Ground-state bootstrap of coupled anharmonic modes

On the whole of ℝ², with ħ = 1, H = ½(p_x² + p_y²) + V and
  V = −0.5x² + 0.1x⁴ − 2y² + y⁴ + 0.1x²y² + 0.1xy².
Bound the ground energy E₀ on both sides.

Bounds, including derived ones, are rounded outwards (lower ones down, upper ones up). Widths, growth factors and percentages come from the printed numbers, and keep two significant digits.

The ground state is invariant under y → −y. The partial derivatives of V are
  V_x = 0.4x³ + 0.2xy² + 0.1y² − x
  V_y = 0.2x²y + 4y³ + 0.2xy − 4y
Stationarity, ⟨[H, O]⟩ = 0, gives
  O = xp_x: ⟨p_x²⟩ = 0.4⟨x⁴⟩ + 0.2⟨x²y²⟩ + 0.1⟨xy²⟩ − ⟨x²⟩
  O = yp_y: ⟨p_y²⟩ = 0.2⟨x²y²⟩ + 4⟨y⁴⟩ + 0.2⟨xy²⟩ − 4⟨y²⟩
  O = p_x: 0.4⟨x³⟩ + 0.2⟨xy²⟩ + 0.1⟨y²⟩ − ⟨x⟩ = 0
So E₀ = ⟨ε⟩, with ε = 0.3x⁴ + 0.3x²y² + 3y⁴ + 0.25xy² − x² − 4y².

Every state has ⟨O†O⟩ ≥ 0, and the ground state also has ⟨O†[H, O]⟩ ≥ 0, as O cannot lower its energy. For O = ∂_x + W, with a polynomial W, these are ⟨P⟩ ≥ 0 and ⟨N⟩ ≥ 0, where
  P = xV_x + W² − W_x, N = ½V_xx − 2WV_x + 0.5|∇W|², and likewise in the other variables.

From below:
  O = ∂_x − 0.1 + 0.2x − 0.1x² + 0.4y²: P₁ = 0.41x⁴ + 0.12x²y² + 0.16y⁴ − 0.04x³ + 0.26xy² − 0.94x² − 0.08y² + 0.16x − 0.19
  O = ∂_y + 0.5y: P₂ = 0.2x²y² + 4y⁴ + 0.2xy² − 3.75y² − 0.5
  ε − 0.5P₁ − 0.5P₂ = 0.095x⁴ + 0.14x²y² + 0.92y⁴ + 0.02x³ + 0.02xy² − 0.53x² − 2.085y² − 0.08x + 0.345
This equals −1.3 + vᵀGv, where the positive pivots of G's Gaussian elimination show that it is a sum of squares:
  v = (y², x², x, 1), G = [0.92, 0.07, 0.01, −1.0425; 0.07, 0.095, 0.01, −0.27; 0.01, 0.01, 0.01, −0.04; −1.0425, −0.27, −0.04, 1.645], pivots ≈ 0.92, 0.090, 0.0089, 0.049
Hence E₀ ≥ −1.3.

From above:
  O = ∂_x + x: N₃ = −0.8x⁴ − 0.4x²y² − 0.2xy² + 2.6x² + 0.1y²
  O = ∂_y + 2.4y: N₄ = −0.96x²y² − 19.2y⁴ − 0.96xy² + 0.1x² + 25.2y² + 0.1x + 0.88
  −ε − 0.38N₃ − 0.16N₄ = 0.004x⁴ + 0.0056x²y² + 0.072y⁴ − 0.0204xy² − 0.004x² − 0.07y² − 0.016x − 0.1408
This equals −0.2 + vᵀGv:
  v = (y², x², x, 1), G = [0.072, 0.0028, −0.0102, −0.035; 0.0028, 0.004, 0, −0.008; −0.0102, 0, 0.012, −0.008; −0.035, −0.008, −0.008, 0.0592], pivots ≈ 0.072, 0.0039, 0.011, 0.017
Hence E₀ ≤ 0.2.

Give weight 1 to x and y and weight 2 to each momentum. Both conditions, for all O up to a total weight, and stationarity, for products of two such O, form a semidefinite program in the moments. Its least and greatest ⟨H⟩ bound E₀, and its duals are checked exactly. The width between the bounds is relative to the zero-point energy, E₀ − min V ≈ 1.33.

constraints | free moments | lower | upper | width | seconds
⟨V⟩ with position moments only | 8 | −1.5457 | none | — | 0.01
weight 2, without ⟨O†[H, O]⟩ ≥ 0 | 7 | −1.22 | none | — | 0.02
weight 2 (8 operators) | 10 | −1.22 | 0.14 | 1.0 | 0.03
weight 3 (16 operators) | 20 | −0.272 | 0.10 | 0.28 | 0.07
weight 4 (30 operators) | 30 | −0.22073 | −0.125 | 0.072 | 0.2
weight 5 (50 operators) | 48 | −0.220052 | −0.2181 | 0.0015 | 0.7
weight 6 (80 operators) | 65 | −0.22004147 | −0.220021 | 1.5×10⁻⁵ | 3
weight 7 (120 operators) | 93 | −0.22004127 | −0.22004110 | 1.3×10⁻⁷ | 11

Trial states give E₀ ≤ −0.2179 (Hartree product) and E₀ ≤ −0.22004125 (44 oscillator states a variable). The bootstrap's upper bound passes the first at weight 5.

With constraints left out at weight 5, each bound's distance from the opposite end of the best interval, [−0.22004127, −0.22004125], grows by the factor in brackets:

restriction | lower | upper
momenta appear in no product | −0.280 (×5600) | 0.13 (×180)
no O above weight 2 mixes variables | −0.2234 (×310) | −0.193 (×14)
⟨O†O⟩ only without momenta | −0.234 (×1300) | −0.179 (×21)
⟨O†[H, O]⟩ ≥ 0 only to weight 4, stationarity kept | −0.22073 (×64) | −0.125 (×49)
no O of weight 5 acts on y | −0.22052 (×45) | −0.158 (×32)

The same constraints bound other means. The further columns are uncertified.

mean of | certified at weight 5 | a loose optimum at weight 2, without ⟨O†[H, O]⟩ ≥ 0 | Hartree product state
x | [−0.3688, −0.3628] | −0.054 | −0.38
x² | [1.3433, 1.3458] | 2.15 | 1.34
y² | [0.55380, 0.55411] | 0.96 | 0.55
x²y² | [0.7195, 0.7214] | 2.07 | 0.74
x⁴ | [3.799, 3.812] | 4.64 | 3.78
p_x² | [0.2986, 0.3009] | 0.12 | 0.30

The covariance of x² and y² is in [−0.0263, −0.0225], so they are anticorrelated. The variance of y is at least 0.553, so the dipole sum rule makes its polarizability at least 4 × 0.553² ≥ 1.223. A Gaussian with variances 0.96 and 0.43, centred at (−0.17, 0), gives E₀ ≤ −0.050, above the best upper bound by 13% of the zero-point energy.